BeC₃²¹⁺ as an irregular planar cluster: a two-sided bound from Temple's inequality, with the next level bounded by Sturmians

An electron moves around these fixed nuclei, with positions (x, y, z) in bohr:
  1: charge 4 at (−0.4, −0.1, 0)
  2: charge 6 at (−0.05, −0.22, 0)
  3: charge 6 at (−0.13, 0.27, 0)
  4: charge 6 at (0.3, −0.03, 0)
E is the ground-state energy. In atomic units, without the constant repulsion between the nuclei, H = −∇²/2 + V, where V is the sum over the nuclei of −(charge)/(distance from the nucleus). Write Δ for ∇².
A variational calculation with many Gaussians gives E ≈ −59.45 (computed). It guides the search, but the proof does not rely on it. The task is to bound E from both sides, without a basis set. Proved bounds are rounded outwards at each step, and the window comes from the printed bounds.

Let E₁ be the next level among states that are even in z, as the lowest one is. On these states (H − E)(H − E₁) ≥ 0, as no level lies between. For a trial state with mean ⟨H⟩ < E₁ and variance σ² = ⟨H²⟩ − ⟨H⟩², that gives
  ⟨H⟩ − σ²/(E₁ − ⟨H⟩) ≤ E ≤ ⟨H⟩ (Temple's inequality).
E₁ may be replaced by a proved lower bound that is still above ⟨H⟩, but not by a variational estimate, which is too high. So first bound E₁ from below.

Let T = (k² − ∇²)/2. By the Birman–Schwinger principle, H has as many levels below −k²/2 as −kT⁻¹V has eigenvalues above k. For one nucleus of charge Z, that operator's eigenvalues are Z/n, and its eigenfunctions are the Sturmians of shell n, which are hydrogen-like orbitals that all have the exponent k. Keep the shells n ≤ N on each nucleus, and raise its other eigenvalues to Z/(N + 1). In the inner product ⟨f|T|g⟩, that gives
  −kT⁻¹V ≤ C + F,
where the number C is the sum of Z/(N + 1) over the nuclei, and F is the sum of Z(1/n − 1/(N + 1)) times the projection on each shell that is kept. F has finite rank, so its eigenvalues are those of a small matrix of the Sturmians' overlaps. These are polynomials times exponentials, such as (1 + kR) exp(−kR) for two 1s Sturmians a distance R apart. If C plus F's second largest eigenvalue on these states is at most k, then E₁ ≥ −k²/2. Here are the smallest such k, rounded up, as shells are added:
  N | size of the matrix | C | k | F's two largest eigenvalues | −k²/2, rounded down
  1 | 4 | 11.000 | 14 | 3.088, 2.991 | −98.0
  2 | 16 | 7.333 | 11.4 | 4.492, 3.986 | −65.0
  3 | 40 | 5.500 | 10.3 | 6.005, 4.729 | −53.1
At k = 10.3, the condition was verified in interval arithmetic, which proves E₁ ≥ −53.1.

Terms that are alike share a coefficient, and are written as sums:
  Σ is over all the nuclei
  Σ_A is over nucleus 1
  Σ_B is over nucleus 2
  Σ_C is over nucleus 3
  Σ_D is over nucleus 4
  Σ_K is over the pair (1, 2), 0.37 apart
  Σ_L is over the pair (2, 4), 0.40 apart
  Σ_N is over the pair (2, 3), 0.50 apart
  Σ_O is over the pair (3, 4), 0.52 apart
  Σ_T is over the triple (1, 2, 3)
  Σ_U is over the triple (2, 3, 4)
Inside a sum, a, b and d are the electron's distances from the first, second and third nucleus. So |∇a| = 1 and Δa = 2/a, and c = ∇a·∇b is the cosine of the angle between the directions to the two nuclei. Also r² = x² + y² + z².

Now take ψ = P, with P a combination of Slater-like functions, so that Hψ = VP − ΔP/2. The variance is the mean square of Hψ/ψ − ⟨H⟩, the deviation of the local energy. The tables of regions show where that is large, but do not steer the search. Each round scans a fixed list of functions, with exponents and constants sized from the variational calculation, skipping any that are nearly combinations of those in use. Of the candidates that do not raise ⟨H⟩ too far, it keeps the one that gives the least σ². The others shown are sampled afterwards, favouring a low σ² or ⟨H⟩ but leaving out near-ties with the one kept. These rounds are only computed, and the last state is then treated rigorously.

Using the computed E, draw an exponent at random near 0.9√(−2E), and round it. Start with equal orbitals on all the nuclei, P = Σ(exp(−9.6a)).
Then ⟨H⟩ ≈ −52.05 and σ² ≈ 1200. As ⟨H⟩ is above −53.1, this gives no lower bound yet.

Round 1. The variance comes from these regions:
  region | probability | share of σ² | mean deviation there
  within 0.1 of nucleus 1 | 6% | 43% | 60
  within 0.1 of nucleus 2 | 7% | 11% | 18
  within 0.1 of nucleus 3 | 6% | 15% | 31
  within 0.1 of nucleus 4 | 6% | 15% | 31
  elsewhere | 75% | 16% | −11
Some of the candidates have these Laplacians:
  f = Σ_D(a exp(−15a)), Δf = Σ_D((2/a − 60 + 225a) exp(−15a)).
  f = Σ_N((a + b) exp(−4.8a − 4.8b)), Δf = Σ_N((2/a − 9.6(a + b)/a + 2/b − 9.6(a + b)/b − 19.2(1 + c) + 46.08(1 + c)(a + b)) exp(−4.8a − 4.8b)).
  f = Σ_K(exp(−9.6a − 4.8b)), Δf = Σ_K((−19.2/a − 9.6/b + 23.04(5 + 4c)) exp(−9.6a − 4.8b)).
  f = y² exp(−15√(0.05 + r²)), Δf = (2 + 225r²y²/(0.05 + r²) + 15r²y²/((0.05 + r²)√(0.05 + r²)) − 105y²/√(0.05 + r²)) exp(−15√(0.05 + r²)).
With the coefficients that minimize σ² for each of the 90 candidates, the results include:
  function | its coefficient | ⟨H⟩ | σ²
  Σ_U((a + b + d) exp(−3.2a − 3.2b − 3.2d)) | 22 | −58.20 | 64.5
  Σ_D(a exp(−15a)) | 6.0 | −52.37 | 950
  Σ_N((a + b) exp(−4.8a − 4.8b)) | 31 | −58.13 | 47.5
  Σ_T(exp(−3.2a − 3.2b − 3.2d)) | 27 | −55.39 | 110
  Σ_K(exp(−9.6a − 4.8b)) | −2.7 | −52.43 | 1090
  y² exp(−15√(0.05 + r²)) | 980 | −52.86 | 738
Keep Σ_N((a + b) exp(−4.8a − 4.8b)). Rounded, P = Σ(exp(−9.6a)) + 30 Σ_N((a + b) exp(−4.8a − 4.8b)).
Then ⟨H⟩ ≈ −58.1 and σ² ≈ 48. Temple's correction is about 48/5.0 ≈ 9.6.

Round 2. The variance comes from these regions:
  region | probability | share of σ² | mean deviation there
  within 0.1 of nucleus 1 | 2% | 28% | 14
  within 0.1 of nucleus 2 | 4% | 16% | −12
  within 0.1 of nucleus 3 | 4% | 5% | −5
  within 0.1 of nucleus 4 | 1% | 5% | −6
  in between | 88% | 45% | 0.5
  over 0.5 from every nucleus | 1% | 1% | 8
Some of the candidates have these Laplacians:
  f = Σ_B(a² exp(−15a)), Δf = Σ_B((6 − 90a + 225a²) exp(−15a)).
  f = Σ_L((b² − a²) exp(−15b)), Δf = Σ_L((30a²/b − 90b − 225a² + 60ac + 225b²) exp(−15b)).
  f = Σ_B(exp(−9.6a)/(0.2 + a)), Δf = Σ_B((−19.2/(a(0.2 + a)) + 92.16/(0.2 + a) − 2/(a(0.2 + a)²) + 19.2/(0.2 + a)² + 2/(0.2 + a)³) exp(−9.6a)).
  f = Σ_K((a − b) exp(−9.6a)), Δf = Σ_K((2/a − 19.2(a − b)/a − 2/b + 19.2(c − 1) + 92.16(a − b)) exp(−9.6a)).
With the coefficients that minimize σ² for each of the 89 candidates, the results include:
  function | its coefficient | ⟨H⟩ | σ²
  Σ_B(a² exp(−15a)) | −20 | −58.04 | 46.5
  Σ_L((b² − a²) exp(−15b)) | 1.0 | −58.13 | 45.8
  Σ_B(exp(−9.6a)/(0.2 + a)) | 0.080 | −58.20 | 41.8
  Σ_K((a − b) exp(−9.6a)) | 1.3 | −58.40 | 28.8
  Σ_U(exp(−3.2a − 3.2b − 3.2d)) | 8.8 | −58.60 | 40.0
Keep Σ_K((a − b) exp(−9.6a)). Rounded, P = Σ(exp(−9.6a)) + 22 Σ_N((a + b) exp(−4.8a − 4.8b)) + 1.3 Σ_K((a − b) exp(−9.6a)).
Then ⟨H⟩ ≈ −58.4 and σ² ≈ 29. Temple's correction is about 29/5.3 ≈ 5.5.

Round 3. The variance comes from these regions:
  region | probability | share of σ² | mean deviation there
  within 0.1 of nucleus 1 | 1% | 1% | 1.0
  within 0.1 of nucleus 2 | 5% | 11% | −8
  within 0.1 of nucleus 3 | 4% | 1% | −0.3
  within 0.1 of nucleus 4 | 1% | 19% | 2
  in between | 88% | 66% | 0.3
  over 0.5 from every nucleus | 1% | 2% | 8
Some of the candidates have these Laplacians:
  f = Σ_A(a² exp(−30a)), Δf = Σ_A((6 − 180a + 900a²) exp(−30a)).
  f = x² exp(−9.6√(0.05 + r²))/(0.05 + r²), Δf = (2/(0.05 + r²) − 67.2x²/((0.05 + r²)√(0.05 + r²)) − 14x²/(0.05 + r²)² + 92.16r²x²/(0.05 + r²)² + 48r²x²/((0.05 + r²)²√(0.05 + r²)) + 8r²x²/(0.05 + r²)³) exp(−9.6√(0.05 + r²)).
With the coefficients that minimize σ² for each of the 88 candidates, the results include:
  function | its coefficient | ⟨H⟩ | σ²
  Σ_U(exp(−3.2a − 3.2b − 3.2d)) | 8.5 | −58.92 | 15.8
  Σ_A(a² exp(−30a)) | no gain (meaning under about 1%)
  x² exp(−9.6√(0.05 + r²))/(0.05 + r²) | 3.0 | −58.44 | 26.1
  Σ_L((b² − a²) exp(−15b)) | 1.6 | −58.46 | 20.8
Keep Σ_U(exp(−3.2a − 3.2b − 3.2d)). Rounded, P = Σ(exp(−9.6a)) + 12 Σ_N((a + b) exp(−4.8a − 4.8b)) + 1.5 Σ_K((a − b) exp(−9.6a)) + 9 Σ_U(exp(−3.2a − 3.2b − 3.2d)).
Then ⟨H⟩ ≈ −58.9 and σ² ≈ 16. Temple's correction is about 16/5.8 ≈ 2.8.

Round 4. The variance comes from these regions:
  region | probability | share of σ² | mean deviation there
  within 0.1 of nucleus 1 | 1% | 2% | 1
  within 0.1 of nucleus 2 | 5% | 20% | −8
  within 0.1 of nucleus 3 | 3% | 4% | 1.0
  within 0.1 of nucleus 4 | 2% | 12% | within ±0.5
  in between | 88% | 61% | 0.3
  over 0.5 from every nucleus | 1% | 1% | 6
Some of the candidates have these Laplacians:
  f = Σ_L(exp(−7.68a − 1.92b)), Δf = Σ_L((−15.36/a − 3.84/b + 3.6864(17 + 8c)) exp(−7.68a − 1.92b)).
  f = Σ_B(a exp(−30a)), Δf = Σ_B((2/a − 120 + 900a) exp(−30a)).
With the coefficients that minimize σ² for each of the 87 candidates, the results include:
  function | its coefficient | ⟨H⟩ | σ²
  Σ_L(exp(−7.68a − 1.92b)) | 1.6 | −59.17 | 10.6
  Σ_B(a exp(−30a)) | no gain
  Σ_B(exp(−9.6a)/(0.2 + a)) | 0.022 | −58.93 | 15.1
  Σ_D(a exp(−15a)) | 1.9 | −58.94 | 12.9
  x² exp(−9.6√(0.05 + r²))/(0.05 + r²) | 2.4 | −58.93 | 14.1
Keep Σ_L(exp(−7.68a − 1.92b)). Rounded, P = Σ(exp(−9.6a)) + 14 Σ_N((a + b) exp(−4.8a − 4.8b)) + 1.4 Σ_K((a − b) exp(−9.6a)) + 8 Σ_U(exp(−3.2a − 3.2b − 3.2d)) + 1.6 Σ_L(exp(−7.68a − 1.92b)).
Then ⟨H⟩ ≈ −59.2 and σ² ≈ 11. Temple's correction is about 11/6.1 ≈ 1.8.

Round 5. The variance comes from these regions:
  region | probability | share of σ² | mean deviation there
  within 0.1 of nucleus 1 | 1% | 1% | −0.6
  within 0.1 of nucleus 2 | 6% | 14% | −1.2
  within 0.1 of nucleus 3 | 3% | 2% | −0.4
  within 0.1 of nucleus 4 | 2% | 10% | −3
  in between | 87% | 71% | 0.1
  over 0.5 from every nucleus | 1% | 2% | 6
Some of the candidates have these Laplacians:
  f = Σ_L((a + b) exp(−4.8a − 4.8b)), Δf = Σ_L((2/a − 9.6(a + b)/a + 2/b − 9.6(a + b)/b − 19.2(1 + c) + 46.08(1 + c)(a + b)) exp(−4.8a − 4.8b)).
  f = Σ_K((b − a) exp(−9.6b)), Δf = Σ_K((−2/a + 2/b − 19.2(b − a)/b + 19.2(c − 1) + 92.16(b − a)) exp(−9.6b)).
  f = x exp(−15√(0.1 + r²)), Δf = (225r²x/(0.1 + r²) + 15r²x/((0.1 + r²)√(0.1 + r²)) − 75x/√(0.1 + r²)) exp(−15√(0.1 + r²)).
  f = x² exp(−15√(0.05 + r²)), Δf = (2 + 225r²x²/(0.05 + r²) + 15r²x²/((0.05 + r²)√(0.05 + r²)) − 105x²/√(0.05 + r²)) exp(−15√(0.05 + r²)).
  f = Σ_L(a² exp(−9.6b)), Δf = Σ_L((6 − 19.2a²/b + 92.16a² − 38.4ac) exp(−9.6b)).
With the coefficients that minimize σ² for each of the 86 candidates, the results include:
  function | its coefficient | ⟨H⟩ | σ²
  Σ_L((a + b) exp(−4.8a − 4.8b)) | 3.3 | −59.25 | 8.94
  Σ_K((b − a) exp(−9.6b)) | 1.4 | −59.31 | 7.57
  x exp(−15√(0.1 + r²)) | −37 | −59.19 | 10.5
  x² exp(−15√(0.05 + r²)) | 180 | −59.22 | 8.47
  Σ_L(a² exp(−9.6b)) | −0.53 | −59.15 | 10.4
Keep Σ_K((b − a) exp(−9.6b)). Rounded, P = Σ(exp(−9.6a)) + 12 Σ_N((a + b) exp(−4.8a − 4.8b)) + 1.4 Σ_K((a − b) exp(−9.6a)) + 7 Σ_U(exp(−3.2a − 3.2b − 3.2d)) + 3.4 Σ_L(exp(−7.68a − 1.92b)) + 1.4 Σ_K((b − a) exp(−9.6b)).
Then ⟨H⟩ ≈ −59.3 and σ² ≈ 7.6. Temple's correction is about 7.6/6.2 ≈ 1.2.

Round 6. The variance comes from these regions:
  region | probability | share of σ² | mean deviation there
  within 0.1 of nucleus 1 | 1% | 2% | −0.2
  within 0.1 of nucleus 2 | 7% | 8% | −0.4
  within 0.1 of nucleus 3 | 3% | 7% | 0.6
  within 0.1 of nucleus 4 | 2% | 14% | −3
  in between | 86% | 67% | 0.1
  over 0.5 from every nucleus | 1% | 2% | 5
Some of the candidates have these Laplacians:
  f = x exp(−15√(0.05 + r²)), Δf = (225r²x/(0.05 + r²) + 15r²x/((0.05 + r²)√(0.05 + r²)) − 75x/√(0.05 + r²)) exp(−15√(0.05 + r²)).
  f = Σ_O(exp(−7.5a − 7.5b)), Δf = Σ_O((−15/a − 15/b + 112.5(1 + c)) exp(−7.5a − 7.5b)).
With the coefficients that minimize σ² for each of the 85 candidates, the results include:
  function | its coefficient | ⟨H⟩ | σ²
  x exp(−15√(0.05 + r²)) | −9.9 | −59.317 | 7.39
  x² exp(−15√(0.05 + r²)) | 190 | −59.364 | 5.08
  Σ_D(a exp(−15a)) | 1.6 | −59.327 | 6.07
  Σ_O(exp(−7.5a − 7.5b)) | no gain
Keep x² exp(−15√(0.05 + r²)). Rounded, P = Σ(exp(−9.6a)) + 12 Σ_N((a + b) exp(−4.8a − 4.8b)) + 1.4 Σ_K((a − b) exp(−9.6a)) + 6 Σ_U(exp(−3.2a − 3.2b − 3.2d)) + 3.5 Σ_L(exp(−7.68a − 1.92b)) + 1.4 Σ_K((b − a) exp(−9.6b)) + 200x² exp(−15√(0.05 + r²)).
Then ⟨H⟩ ≈ −59.36 and σ² ≈ 5.1. Temple's correction is about 5.1/6.3 ≈ 0.81.

Round 7. The variance comes from these regions:
  region | probability | share of σ² | mean deviation there
  within 0.1 of nucleus 1 | 1% | 3% | −1.0
  within 0.1 of nucleus 2 | 7% | 9% | −0.2
  within 0.1 of nucleus 3 | 2% | 11% | 0.6
  within 0.1 of nucleus 4 | 2% | 14% | −3
  in between | 87% | 60% | 0.1
  over 0.5 from every nucleus | 1% | 3% | 5
Some of the candidates have these Laplacians:
  f = Σ_L(b² exp(−9.6a)), Δf = Σ_L((6 − 19.2b²/a + 92.16b² − 38.4bc) exp(−9.6a)).
  f = Σ_B(exp(−9.6a)/(0.5 + a)), Δf = Σ_B((−19.2/(a(0.5 + a)) + 92.16/(0.5 + a) − 2/(a(0.5 + a)²) + 19.2/(0.5 + a)² + 2/(0.5 + a)³) exp(−9.6a)).
  f = Σ_K((a − b)² exp(−4.8a − 4.8b)), Δf = Σ_K((4(a − b)/a − 9.6(a − b)²/a − 4(a − b)/b − 9.6(a − b)²/b + 4(1 − c) + 46.08(1 + c)(a − b)²) exp(−4.8a − 4.8b)).
  f = Σ_C(a exp(−9.6a)), Δf = Σ_C((2/a − 38.4 + 92.16a) exp(−9.6a)).
  f = Σ_N(ab exp(−7.5a − 7.5b)), Δf = Σ_N((2a/b + 2b/a − 15a(2 + c) − 15b(2 + c) + 2c + 112.5ab(1 + c)) exp(−7.5a − 7.5b)).
  f = Σ_N(a exp(−9.6b)), Δf = Σ_N((2/a − 19.2a/b + 92.16a − 19.2c) exp(−9.6b)).
With the coefficients that minimize σ² for each of the 84 candidates, the results include:
  function | its coefficient | ⟨H⟩ | σ²
  Σ_L(b² exp(−9.6a)) | 1.9 | −59.389 | 3.82
  Σ_L((a + b) exp(−4.8a − 4.8b)) | 1.0 | −59.371 | 4.95
  Σ_B(exp(−9.6a)/(0.5 + a)) | 0.31 | −59.376 | 4.27
  Σ_K((a − b)² exp(−4.8a − 4.8b)) | no gain
  Σ_C(a exp(−9.6a)) | 0.71 | −59.365 | 4.77
  Σ_N(ab exp(−7.5a − 7.5b)) | 53 | −59.384 | 4.77
  Σ_N(a exp(−9.6b)) | −0.42 | −59.403 | 4.38
Keep Σ_L(b² exp(−9.6a)). Rounded, P = Σ(exp(−9.6a)) + 10 Σ_N((a + b) exp(−4.8a − 4.8b)) + 1.3 Σ_K((a − b) exp(−9.6a)) + 7.5 Σ_U(exp(−3.2a − 3.2b − 3.2d)) + 3.9 Σ_L(exp(−7.68a − 1.92b)) + 2 Σ_K((b − a) exp(−9.6b)) + 200x² exp(−15√(0.05 + r²)) + 1.9 Σ_L(b² exp(−9.6a)).
Then ⟨H⟩ ≈ −59.40 and σ² ≈ 3.9. Temple's correction is about 3.9/6.3 ≈ 0.62.
One more round still finds a gain, but only seven rounds were planned, so stop here.

For the last state kept, integration with interval arithmetic on boxes, with separate bounds at the nuclei and far away, gives −59.418 ≤ ⟨H⟩ ≤ −59.379 and σ² ≤ 3.98. Temple's correction is at most 3.98/6.27 ≤ 0.635, which proves −60.053 ≤ E ≤ −59.379, a window of 0.67.